Two-mode Dicke model of 20 + 1 qubits with a diamagnetic term and a direct dipole coupling

Qubits with Pauli matrices X, Y, Z form groups of N = 20 and 1, and Σₛ sums over group s. They couple to two untruncated modes through q = a + a†, q′ = b + b† and yₛ = ΣₛXᵢ/√Nₛ. In units of a's quantum,
H = a†a + b†b + 0.25Σ₁Zᵢ + 0.5Σ₂Zᵢ + 0.1q² + 0.2qy₁ + 0.4qy₂ + 0.25q′y₂ + 0.25y₁y₂.
Enclose the ground energy E over all spin sectors, and ⟨q²⟩.

Bounds and percentage ranges are rounded outwards (lower ends down, upper ends up), and product states' energies are rounded up. Gaps and percentage errors come from the printed numbers.

With |A|² = A†A, a†a = |a − a†|²/4 + q²/4 − 1/2, so the commuting coordinates x = (q, q′, y₁, y₂) have the potential xᵀKx/4, with K = [1.4, 0, 0.4, 0.8; 0, 1, 0, 0.5; 0.4, 0, 0, 0.5; 0.8, 0.5, 0.5, 0]. The qubits' splittings are Δ = 0.5, 1. If each group were an oscillator (Holstein–Primakoff), the squared frequencies would be the eigenvalues of diag(1, 1, 0.5, 1)(K + diag(0, 0, 0.5, 1)), so z⁴ − 3.65z³ + 3.555z² − 0.8375z + 0.0275 = 0 and z ≈ 0.0391, 0.286, 1.11, 2.21. The unrounded roots estimate E as (Σ√z − 3.5)/2 − 5.5 ≈ −5.6126. A product state with ⟨X⟩ = 0, 0, and each mode in its best Gaussian state, gives E ≤ −5.4083. Ritz's method on 15872 permutation-symmetric states about it gives E ≤ −5.5470, a gain of C ≈ 0.139.

From below, subtract |A|²/4 for one operator A on each mode and each qubit, as if the ground state were a Gaussian in x.
For a: A = (a − a†) + 1.13q − 0.033q′ + 0.199y₁ + 0.387y₂. Its commutator leaves (1.13 − 1)/2 = 0.065.
For b: A = (b − b†) − 0.033q + 0.972q′ − 0.039y₁ + 0.281y₂. Its commutator leaves (0.972 − 1)/2 = −0.014.
For a qubit of group 1: A = −icY + 0.713(X − y₁/√20) + (0.14q − 0.028q′ + 0.627y₁ + 0.232y₂)/√20. Its own X has the weight 0.713 + (0.627 − 0.713)/20 = 0.7087, so c = 0.5/0.7087 ≈ 0.70552 makes the commutator supply 0.25Z. In the sum over the group, Σ(X − y/√N)² = N − y² and its cross terms cancel, so the group costs 20(c² + 0.713²)/4 ≤ 5.0307.
For the single qubit: A = −icY + 0.317q + 0.23q′ + 0.27y₁ + 1.069y₂, with c = 1/1.069. Adding 1.195²(y₂² − 1)/4 = 0 makes its cost (c² + 1.195²)/4 ≤ 0.5758.
Let W's rows be the linear forms in x that end each A. What is left of K is
K + diag(0, 0, 0.713², 1.195²) − WᵀW = [0.001922, 0.000376, 0.000473, 0.00061; 0.000376, 0.000443, −0.000069, 0.000265; 0.000473, −0.000069, 0.001218, −0.000148; 0.00061, 0.000265, −0.000148, 0.00271].
That is positive semidefinite, with the nonzero pivots 0.0019, 3.7e-4, 0.0010, 0.0024, so E ≥ 0.065 − 0.014 − 5.0307 − 0.5758 = −5.5555.

With more digits, and with parts of W left out:
restriction | lower bound | gap/C | time
no x in the modes' A (adiabatic) | −6.546 | 7.2 | 20 ms
W diagonal | −6.155 | 4.4 | 20 ms
no q or q′ in the qubits' A | −5.631 | 0.60 | 20 ms
no y in the modes' A | −5.662 | 0.83 | 20 ms
no restriction | −5.5539 | 0.050 | 20 ms
The oscillator estimate is too low by 42% to 48% of C.

Re-optimized squares give H + 0.05q² ≥ −5.5059 and H − 0.05q² ≥ −5.6073. Subtracting E ≤ −5.547 and dividing shows 0.822 ≤ ⟨q²⟩ ≤ 1.206 in the ground state, where a's vacuum has 1.

With one thing changed, and C taken afresh in each row:
change | product state's ⟨X⟩ | its energy | oscillator estimate | E | gap/C
mode–qubit couplings × 0.25 | 0, 0 | −5.4083 | −5.4657 | [−5.4599, −5.4578] | 0.042
× 0.5 | 0, 0 | −5.4083 | −5.4874 | [−5.4775, −5.4747] | 0.042
× 0.75 | 0, 0 | −5.4083 | −5.5293 | [−5.5081, −5.5039] | 0.044
× 1.5 | 0.01, 0.778 | −5.463 | unstable | [−5.716, −5.693] | 0.10
× 2 | 0.577, 0.967 | −6.058 | unstable | [−6.270, −6.155] | 1.2
each N × 4 | 0, 0 | −21.9083 | −22.1126 | [−22.0836, −22.0764] | 0.043
each N × 20 | 0, 0 | −109.9083 | −110.1126 | [−110.1035, −110.0989] | 0.024